10 repelling beads joined by 9 springs into a tree

Classical beads a to j move in three dimensions. Each of the springs ab, bc, cd, ci, de, ef, eg, eh, ij has the energy r²/2, and each of the 45 pairs of beads adds 1/r, r being their distance. Springs can cross. Enclose the lowest energy E₀.

Bounds are rounded outwards (lower ones down, upper ones up), the best c down, and energies in other dimensions up. Unless stated otherwise, gaps come from the printed bounds.

For any w > 0, 1/r ≥ m(w) − wr²/2 with m = (3/2)w^(1/3), and equality at w = 1/r³. Giving each pair a weight w leaves Σ m(w) plus a quadratic form in the positions, with the matrix Ω = L − L(w), where L is the springs' graph Laplacian and L(w) that of the weights. So Ω ⪰ 0 proves E₀ ≥ Σ m(w).

Equal weights. The degrees are 1, 2, 3, 2, 4, 1, 1, 1, 2, 1, and det(λ − L) = λ(λ − 1)²(λ² − 3λ + 1)(λ⁵ − 13λ⁴ + 59λ³ − 110λ² + 76λ − 10). Its lowest nonzero root, 0.1695, must cover the eigenvalue 10w of L(w), so w = 0.01695 and E₀ ≥ 17.33.

Paths. There are 9, 12, 9, 9, 6 pairs at graph distances D = 1, 2, 3, 4, 5. Try w = c/D³. By Cauchy–Schwarz a pair's r² is at most D times the sum of r² along a shortest path, so it loads each spring there by c/D², shared equally among such paths. The loads, divided by c, are
de: 1 + 4/4 + 5/9 + 8/16 + 6/25 = 3.2956
cd: 1 + 3/4 + 7/9 + 8/16 + 6/25 = 3.2678
bc ci: 1 + 3/4 + 4/9 + 5/16 + 3/25 = 2.6269
ef eg eh: 1 + 3/4 + 1/9 + 2/16 + 2/25 = 2.0661
ab ij: 1 + 1/4 + 2/9 + 2/16 + 3/25 = 1.7172
Loads up to 1 keep Ω ⪰ 0, so c ≈ 0.3034. The unrounded c gives m ≈ 1.0080, 0.5040, 0.3360, 0.2520, 0.2016 and E₀ ≥ 21.62. Testing Ω directly allows c = 0.3859, for 23.42.

Free weights. E is convex in the Gram matrix of the beads, so its minimum in 9 dimensions is easy to find, and its unrounded distances give the best w, here rounded down.
pairs | D | r | w | m | r in 3D
ab ij | 1 | 1.175 | 0.616 | 1.2763 | 1.17
bc ci | 1 | 1.419 | 0.35 | 1.0571 | 1.42
cd | 1 | 1.595 | 0.246 | 0.9399 | 1.60
de | 1 | 1.633 | 0.229 | 0.9177 | 1.63
ef eg eh | 1 | 1.279 | 0.477 | 1.1720 | 1.28
ac cj | 2 | 2.593 | 0.0573 | 0.5783 | 2.59
bd di | 2 | 2.699 | 0.0508 | 0.5555 | 2.70
bi | 2 | 2.266 | 0.0859 | 0.6618 | 2.26
ce | 2 | 3.229 | 0.0297 | 0.4645 | 3.23
df dg dh | 2 | 2.523 | 0.0622 | 0.5943 | 2.52–2.53
fg fh gh | 2 | 1.928 | 0.139 | 0.7770 | 1.92–1.93
ad dj | 3 | 3.789 | 0.0183 | 0.3953 | 3.79
ai bj | 3 | 3.263 | 0.0287 | 0.4593 | 3.26
be ei | 3 | 4.237 | 0.0131 | 0.3536 | 4.24
cf cg ch | 3 | 4.017 | 0.0154 | 0.3732 | 4.02–4.03
ae ej | 4 | 5.238 | 0.00695 | 0.2863 | 5.24–5.25
aj | 4 | 4.091 | 0.0146 | 0.3666 | 4.08
bf bg bh fi gi hi | 4 | 4.974 | 0.00812 | 0.3015 | 4.73–5.23
af ag ah fj gj hj | 5 | 5.930 | 0.00479 | 0.2529 | 5.56–6.31
Ω has the diagonal 0.244, 0.831, 1.864, 1.2, 2.27, 0.142, 0.142, 0.142, 0.831, 0.244, and exact elimination finds only the positive pivots 0.244, 0.226, 0.465, 0.494, 1.33, 0.002, 0.002, 0.0009, 0.005. So E₀ ≥ 25.349. Weights of 14 digits (<0.01 s) give 25.3633, and with the best of 150 descents in 3D,
25.3633 ≤ E₀ ≤ 25.3689.

Relative to the upper bound, the gap is 32% with equal weights, 15% with paths, 7.7% with the best c and 0.022% with free weights. The relaxed optimum spans 4 dimensions (numerically), with Σx² = 51.0, 10.9, 1.86, 1.86 along its principal axes. The trial has Σx² = 51.2, 12.7, 1.87. Of the gap, from unrounded values, 0.1% is the quadratic form Ω, and the tangents lose 99.9%, led by the rows of af (56.8%) and bf (41.9%). The best energies found in 1D (29.7395) and in 2D (25.5310) obey the same bound.